Bosons with frustrated hopping on the triangular lattice at fixed chemical potential: moment bootstrap

Each site of the infinite triangular lattice holds any number of bosons, n = b†b. A site has 6 neighbours.
H = Σ_⟨ij⟩ (b_i†b_j + h.c.) + 20 Σ n_i(n_i − 1) − 2 Σ n_i.
Bound e, the lowest energy per site over all particle numbers.

Bounds and proved ranges are rounded outwards (lower ends down, upper ends up). Gaps come from the rounded bounds.

For a first lower bound, dropping (b_i + b_j)†(b_i + b_j) ≥ 0 from every bond leaves 20n(n − 1) − 8n on each site. For n = 0, 1, 2, … this convex function starts 0, −8, 24, 96, so e ≥ −8.

Trial states give the upper bounds −2.148 from a mean-field product with ⟨n⟩ = 0.81 and |⟨b⟩| = 0.45; −2.196 from a product of clusters of 3 sites.

The bootstrap works with the moments of a large periodic lattice's ground state, which stays a ground state when averaged over the space group, complex conjugation and the global phase. Let 1 be a neighbour of site 0, and average over the choices. Then
e = −2⟨n⟩ + 20⟨b†²b²⟩ + 6⟨b₀†b₁⟩.
Minimizing this under constraints that the ground state obeys gives a lower bound. For any operators O, the matrix ⟨O†O′⟩ is positive (positivity), and ⟨[H, O]⟩ = 0 (stationarity). As no O can lower the energy, the matrix G(O, O′) = ½⟨O†[H, O′] + O′†[H, O]⟩ is positive too (stability). For example,
G(b, b) = 2⟨n⟩ − 40⟨b†²b²⟩ − 6⟨b₀†b₁⟩
G(b†, b†) = −2 + 78⟨n⟩ + 40⟨b†²b²⟩ + 6⟨b₀†b₁⟩
G(n, n) = −6⟨b₀†b₁⟩
G(b², b²) = −36⟨b†²b²⟩ − 80⟨b†³b³⟩ − 12⟨b₀†²b₀b₁⟩
G(b†b², b†b²) = −38⟨b†²b²⟩ − 118⟨b†³b³⟩ − 40⟨b†⁴b⁴⟩ − 12⟨b₀†²b₀b₁⟩ − 6⟨b₀†³b₀²b₁⟩
G(b†², b†²) = 72 + 624⟨n⟩ + 516⟨b†²b²⟩ + 80⟨b†³b³⟩ + 24⟨b₀†b₁⟩ + 12⟨b₀†²b₀b₁⟩
G(b, b†b²) = −38⟨b†²b²⟩ − 40⟨b†³b³⟩ − 6⟨b₀†²b₀b₁⟩

The first rung is positivity for the operators 1, b₀², b₀³, and b, b† and n on site 0 and its 6 neighbours. Later rungs add stationarity and stability, which grow with the moments in use, and these groups of operators with their adjoints (not counting any that the first rung has):
hops (12 operators): b_i†b_j, n_j on bonds at site 0
far (24 operators): b within two steps
cubics (62 operators): b_i, n_i b_i, n_i b_j, b_i†b_j² on the hops' bonds
pairs (25 operators): b_i², b_i b_j there
quartics (37 operators): b_i†²b_i², b_i†²b_i b_j, n_i n_j there
integers: ⟨O†(n₀ − m)(n₀ − m − 1)O′⟩ is positive, for m = 0…3 and O of degree 2 or less
Each dual certificate is checked in interval arithmetic. Its residual is controlled by a priori bounds ⟨b†ᵏbᵏ⟩ ≤ 1.2, 0.25, 0.089, 0.034, … for k = 1, 2, …, which follow from G(bᵏ, bᵏ) ≥ 0.

Each row keeps the earlier constraints. Where there was a choice, the first column shows the gap that each candidate would leave, and the best was taken. Gaps to −2.196 are relative to the size of the best trial state's hopping energy, which is 0.647.
gap if added | added | moments | largest matrix | e ≥ | gap | seconds (other candidates excluded)
– | first rung | 9 | 8 | −5.001 | 434% | 0.03
– | stationarity and stability | 14 | 8 | −5.001 | 434% | 0.02
hops 265%, far 434%, cubics 52%, pairs 434%, quartics 434%, integers 432%* | cubics | 65 | 38 | −2.531 | 52% | 0.07
hops 52%, far 50%, pairs 51%, quartics 51%, integers 49% | integers | 98 | 38 | −2.515 | 49% | 0.2
hops 49%, far 47%, pairs 49%, quartics 49% | far | 131 | 50 | −2.499 | 47% | 0.3
hops 47%, pairs 47%, quartics 46% | quartics | 167 | 50 | −2.495 | 46% | 0.3
hops 45%, pairs 46% | hops | 527 | 57 | −2.487 | 45% | 2
– | pairs | 527 | 57 | −2.486 | 45% | 3
The last rung has 51 stationarity equations. Its gap is 187% without stability, 58% without cubics, 48% without far, 47%* without quartics, 46% without integers, 46% without hops and still 45% without stationarity or without pairs. An asterisk means that the solver stalled short of the optimum, and the entry is the best that was certified with those constraints or some of them.

Some optimal moments of the first and last rungs follow. They are uncertified, and quantities at an optimum use their unrounded values. Extremizing a moment on the last rung, with the energy held below the best trial state's, proves a range for it. A dash marks a first-rung moment that isn't in e.
moment | first rung | last rung | proved range
⟨n⟩ | 1.00 | 0.71 | 0.60 to 1.01
⟨b†²b²⟩ | 0.0000 | 0.0071 | 0.0035 to 0.0135
⟨b₀†b₁⟩ | −0.50 | −0.20 | −0.21 to −0.07
⟨n₀n₁⟩ | – | 0.46 | 0.29 to 1.00
⟨b†³b³⟩ | – | 0.00008 | −0.00001 to 0.00027
At the last optimum, G(b, b†b²)² ≤ G(b, b) G(b†b², b†b²) reads 0.113² ≤ 2.34 × 0.0432. The bounds leave open whether the density is exactly 1. Maximizing e under the same constraints, with no trial state, gives e ≤ −2.143. In all, −2.486 ≤ e ≤ −2.196. Fitted to the last rung's moments, the operator A ≈ b₀ + 13n₀b₀ + 0.61 Σ_j b_j + 0.043n₀ Σ_j b_j + 0.35 Σ_j n_j b_j has ⟨A†A⟩ = 0.0036 before rounding, against 0.71 for its first term alone, so its square is a nearly tight constraint.

With stationarity, stability, cubics, integers and far added, at other chemical potentials:
coefficient of Σ n | e ≥ | trial state's e | ⟨n⟩
−12 | −12.29 | −12.11 | 0.978 to 1.004
−22 | −22.29 | −22.11 | 0.990 to 1.007